Bounds on the charge gap of an eight-site piece of the triangular lattice in the Hubbard model

The sites, with one orbital each, lie on a triangular grid:

 1   2   3
   4   5   6
     7   8

The 14 nearest-neighbour bonds are 1–2–3, 4–5–6, 7–8, 1–4, 2–4, 2–5, 3–5, 3–6, 4–7, 5–7, 5–8 and 6–8. The Hamiltonian is H = −t Σ hᵢⱼ + U Σ nᵢ↑nᵢ↓, where hᵢⱼ = Σσ (c†ᵢσ cⱼσ + h.c.) hops along a bond. Here t = 1 and U = 2, so energies are in units of t.

E(N) is the lowest energy of this finite lattice model with N electrons and any spin. We bound Δ = E(9) + E(7) − 2E(8).

Bounds are rounded outwards (lower ones down, upper ones up). Differences and percentages come from the printed numbers.

The one-electron levels are −3.7842, −1.6087, −1, 0.2814, 1, 1.2628, 1.8488 and 2, so eight free electrons close a shell below a gap of 0.7186. Site by site, the frontier orbitals are (0.65, −0.09, −0.29, −0.09, −0.24, 0.41, −0.29, 0.41) at 0.2814 and (0, 0.50, 0, −0.50, 0, −0.50, 0, 0.50) at 1.

energy | N = 7 | N = 8 | N = 9 | second difference
free electrons | −12.5044 | −12.2230 | −11.2230 | 0.7186
least interaction energy | 0 | 0 | 2 | 2
best determinant found (upper bounds) | −9.572 | −8.100 | −6.186 | 0.442
Lanczos vector (upper bounds) | −9.915 | −8.549 | −6.561 | 0.622

The Lanczos vectors have spins 1/2, 0 and 1/2. To prove Δ > 0, lower bounds on E(7) and E(9) must add up to more than 2×(−8.549) = −17.098. For each N we minimize ⟨H⟩ over moments for which ⟨A†B⟩ is a positive semidefinite matrix and ⟨A†(Σnᵢ − N)⟩ = 0, averaging over the symmetry (2↔4, 3↔7, 6↔8), and verify the dual solution in interval arithmetic. For N = 7 and 9 every multiplet has a member with total Sᶻ = ½, so that is fixed too. Rung 0 draws A and B from 1, cᵢσ, nᵢ, nᵢ↑nᵢ↓, cᵢ↑cᵢ↓ and the spins Sᵢ, and each later rung adds a family, all together with adjoints, spin-rotated images and i ↔ j.

rung | added | most moments | seconds | E(7) ≥ | E(8) ≥ | E(9) ≥ | Δ ≥ | Δ ≤
0 | – | 214 | 0.2 | −12.505 | −11.813 | −9.094 | −4.501 | 7.150
1 | nᵢ↓cᵢ↑ on the 8 sites | 304 | 0.2 | −10.249 | −9.163 | −7.177 | −0.328 | 1.850
2 | Sᶻᵢcⱼ↑ + S⁻ᵢcⱼ↓ on the 14 bonds | 996 | 2.3 | −10.059 | −8.762 | −6.808 | 0.231 | 1.048
3 | Sᶻᵢcₖ↑ + S⁻ᵢcₖ↓ on the 12 pairs i, k two bonds apart | 2055 | 13 | −9.985 | −8.641 | −6.679 | 0.434 | 0.806
4 | nᵢcⱼ↑ on the 14 bonds | 3389 | 52 | −9.976 | −8.634 | −6.663 | 0.459 | 0.792
5 | c†ᵢσ cⱼσ′ and cᵢσ cⱼσ′ on the 14 bonds | 3994 | 66 | −9.973 | −8.633 | −6.660 | 0.465 | 0.790

Rung 2 is the first to prove Δ > 0. By the last, eight electrons are favoured over both 7 and 9 for every chemical potential between −8.549 + 9.973 = 1.424 and −6.660 + 8.549 = 1.889. Rung 4 shows that the determinants' 0.442 is too low. The last brackets on the three energies are 0.058, 0.084 and 0.099 wide, which makes that on Δ 0.325 wide, or 52% of the trial states' |Δ|.

Rung 3 gives these bounds when it is told less about the sector.

rung 3 with | E(7) ≥ | E(8) ≥ | E(9) ≥ | Δ ≥ | Δ ≤
no condition on Sᶻ | −10.015 | −8.641 | −6.701 | 0.382 | 0.806
only ⟨Σnᵢ⟩ = N | −10.015 | −8.641 | −6.701 | 0.382 | 0.806

These are some of the last rung's uncertified moments, with the symmetry-averaged trial states' in brackets.

moment | N = 7 | N = 8 | N = 9
⟨n₁⟩ | 0.982 (0.987) | 1.191 (1.219) | 1.256 (1.270)
⟨n₂⟩ | 0.831 (0.833) | 0.896 (0.879) | 1.108 (1.107)
⟨n₃⟩ | 0.927 (0.926) | 1.048 (1.052) | 1.108 (1.094)
⟨n₅⟩ | 0.718 (0.717) | 0.820 (0.815) | 0.856 (0.828)
⟨n₆⟩ | 0.892 (0.890) | 1.051 (1.052) | 1.228 (1.250)
Σ⟨nᵢ↑nᵢ↓⟩ | 1.044 (1.097) | 1.496 (1.587) | 2.004 (2.107)

Around other electron numbers, rung 3 gives:

N | E(N) ≥ | E(N) ≤ | Δ ≥ | trial Δ | Δ ≤
4 | −9.922 | −9.891 | – | – | –
5 | −10.619 | −10.578 | 0.356 | 0.424 | 0.506
6 | −10.878 | −10.841 | 1.078 | 1.189 | 1.263
7 | −9.985 | −9.915 | 0.311 | 0.440 | 0.580
8 | −8.641 | −8.549 | 0.434 | 0.622 | 0.806
9 | −6.679 | −6.561 | 0.046 | 0.320 | 0.556
10 | −4.435 | −4.253 | −0.028 | 0.171 | 0.535
11 | −1.855 | −1.774 | 0.145 | 0.382 | 0.544
12 | 1.032 | 1.087 | – | – | –